A sum of squares for free fermions on a star with four arms

The c are fermion operators, and n = c†c. There are N particles. Enclose the lowest eigenvalue E₀ of
  (a) H = n₁ − (c†₁c₂ + c†₁c₃ + c†₁c₄ + c†₁c₅ + h.c.); N = 3
  (b) H = n₁ − (2c†₁c₂ + 2c†₁c₃ + 2c†₁c₄ + 2c†₁c₅ + h.c.); N = 2

Bounds are rounded outwards (lower ones down, upper ones up). Unless stated otherwise, percentages come from the rounded numbers as printed.

(a) The aim is to write the energy as a constant plus squares A†A, whose means cannot be negative. H is unchanged by complex conjugation and the site permutations (2 3 4 5) and (2 3). Average the ground state over the group that these generate, and write ≃ between operators that then have equal means. Then H ≃ n₁ − 8c†₁c₂. Take
  A₁ = 5c₁ − 2c₂ − 2c₃ − 2c₄ − 2c₅
    A₁†A₁ = 25n₁ + 4n₂ + 4n₃ + 4n₄ + 4n₅ − (10c†₁c₂ + 10c†₁c₃ + 10c†₁c₄ + 10c†₁c₅ − 4c†₂c₃ − 4c†₂c₄ − 4c†₂c₅ − 4c†₃c₄ − 4c†₃c₅ − 4c†₄c₅ + h.c.) ≃ 25n₁ + 16n₂ − 80c†₁c₂ + 48c†₂c₃
  A₂ = 3c†₁ + 2c†₂ + 2c†₃ + 2c†₄ + 2c†₅
    A₂†A₂ = 25 − 9n₁ − 4n₂ − 4n₃ − 4n₄ − 4n₅ − (6c†₁c₂ + 6c†₁c₃ + 6c†₁c₄ + 6c†₁c₅ + 4c†₂c₃ + 4c†₂c₄ + 4c†₂c₅ + 4c†₃c₄ + 4c†₃c₅ + 4c†₄c₅ + h.c.) ≃ 25 − 9n₁ − 16n₂ − 48c†₁c₂ − 48c†₂c₃
Let W = A₁†A₁ + A₂†A₂, and compare it with the energy term by term:
operator | coefficient in W | in 16H
c†₁c₂ | −80 − 48 = −128 | −128
n₁ | 25 − 9 = 16 | 16
n₂ | 16 − 16 = 0 | 0
c†₂c₃ | 48 − 48 = 0 | 0
1 | 25 | 0
So 16H ≃ W − 25. As ⟨W⟩ ≥ 0, E₀ ≥ −25/16 = −1.5625.

For an upper bound, take the state (unnormalized; a ket lists its sites' occupations, and its own creation operators stand in the order of those sites):
  4|11100⟩ − 3|11010⟩ − |11001⟩ + 3|10110⟩ + |10101⟩ + 6|01110⟩ + 4|01101⟩ − |01011⟩ + |00111⟩ on sites 1, 2, 3, 4 and 5, with ⟨c†₁c₂⟩ = ⟨c†₁c₃⟩ = ⟨c†₁c₄⟩ = ⟨c†₁c₅⟩ = 11/45, ⟨n₁⟩ = 2/5
This gives −8·(11/45) = −88/45 from the hopping and 2/5 from the site terms. So ⟨H⟩ = −14/9 ≤ −1.5555.

Hence −1.5625 ≤ E₀ ≤ −1.5555, a gap of 0.36% of the energy that the trial state gains by hopping (1.956). Numerically (uncertified) E₀ ≈ −1.56155, so the upper bound has 86% of the slack. Of the unrounded lower bound's slack in the ground state, in shares rounded to add up, the squares in turn hold 38%, 62%.

(b) Average as before. Then H ≃ n₁ − 16c†₁c₂. Take
  A₁ = 5c₁ − 2c₂ − 2c₃ − 2c₄ − 2c₅
    A₁†A₁ = 25n₁ + 4n₂ + 4n₃ + 4n₄ + 4n₅ − (10c†₁c₂ + 10c†₁c₃ + 10c†₁c₄ + 10c†₁c₅ − 4c†₂c₃ − 4c†₂c₄ − 4c†₂c₅ − 4c†₃c₄ − 4c†₃c₅ − 4c†₄c₅ + h.c.) ≃ 25n₁ + 16n₂ − 80c†₁c₂ + 48c†₂c₃
  A₂ = 2c†₁ + c†₂ + c†₃ + c†₄ + c†₅
    A₂†A₂ = 8 − 4n₁ − n₂ − n₃ − n₄ − n₅ − (2c†₁c₂ + 2c†₁c₃ + 2c†₁c₄ + 2c†₁c₅ + c†₂c₃ + c†₂c₄ + c†₂c₅ + c†₃c₄ + c†₃c₅ + c†₄c₅ + h.c.) ≃ 8 − 4n₁ − 4n₂ − 16c†₁c₂ − 12c†₂c₃
Let W = A₁†A₁ + 4A₂†A₂:
operator | in W | in 9H
c†₁c₂ | −80 + 4·(−16) = −144 | −144
n₁ | 25 + 4·(−4) = 9 | 9
n₂ | 16 + 4·(−4) = 0 | 0
c†₂c₃ | 48 + 4·(−12) = 0 | 0
1 | 4·8 = 32 | 0
So 9H ≃ W − 32. Thus E₀ ≥ −32/9 ≥ −3.5556.

For an upper bound, take the state:
  6|11000⟩ − 3|10100⟩ − 2|10010⟩ − |10001⟩ − 5|01100⟩ − 4|01010⟩ − 4|01001⟩ + |00110⟩ + |00101⟩ on sites 1, 2, 3, 4 and 5, with ⟨c†₁c₂⟩ = ⟨c†₁c₃⟩ = ⟨c†₁c₄⟩ = ⟨c†₁c₅⟩ = 27/109, ⟨n₁⟩ = 50/109
This gives −16·(27/109) = −432/109 from the hopping and 50/109 from the site terms. So ⟨H⟩ = −382/109 ≤ −3.5045.

Hence −3.5556 ≤ E₀ ≤ −3.5045, a gap of 1.3% of the energy that the trial state gains by hopping (3.963). Numerically E₀ ≈ −3.5311, so the upper bound has 52% of the slack. The squares hold 44%, 56%.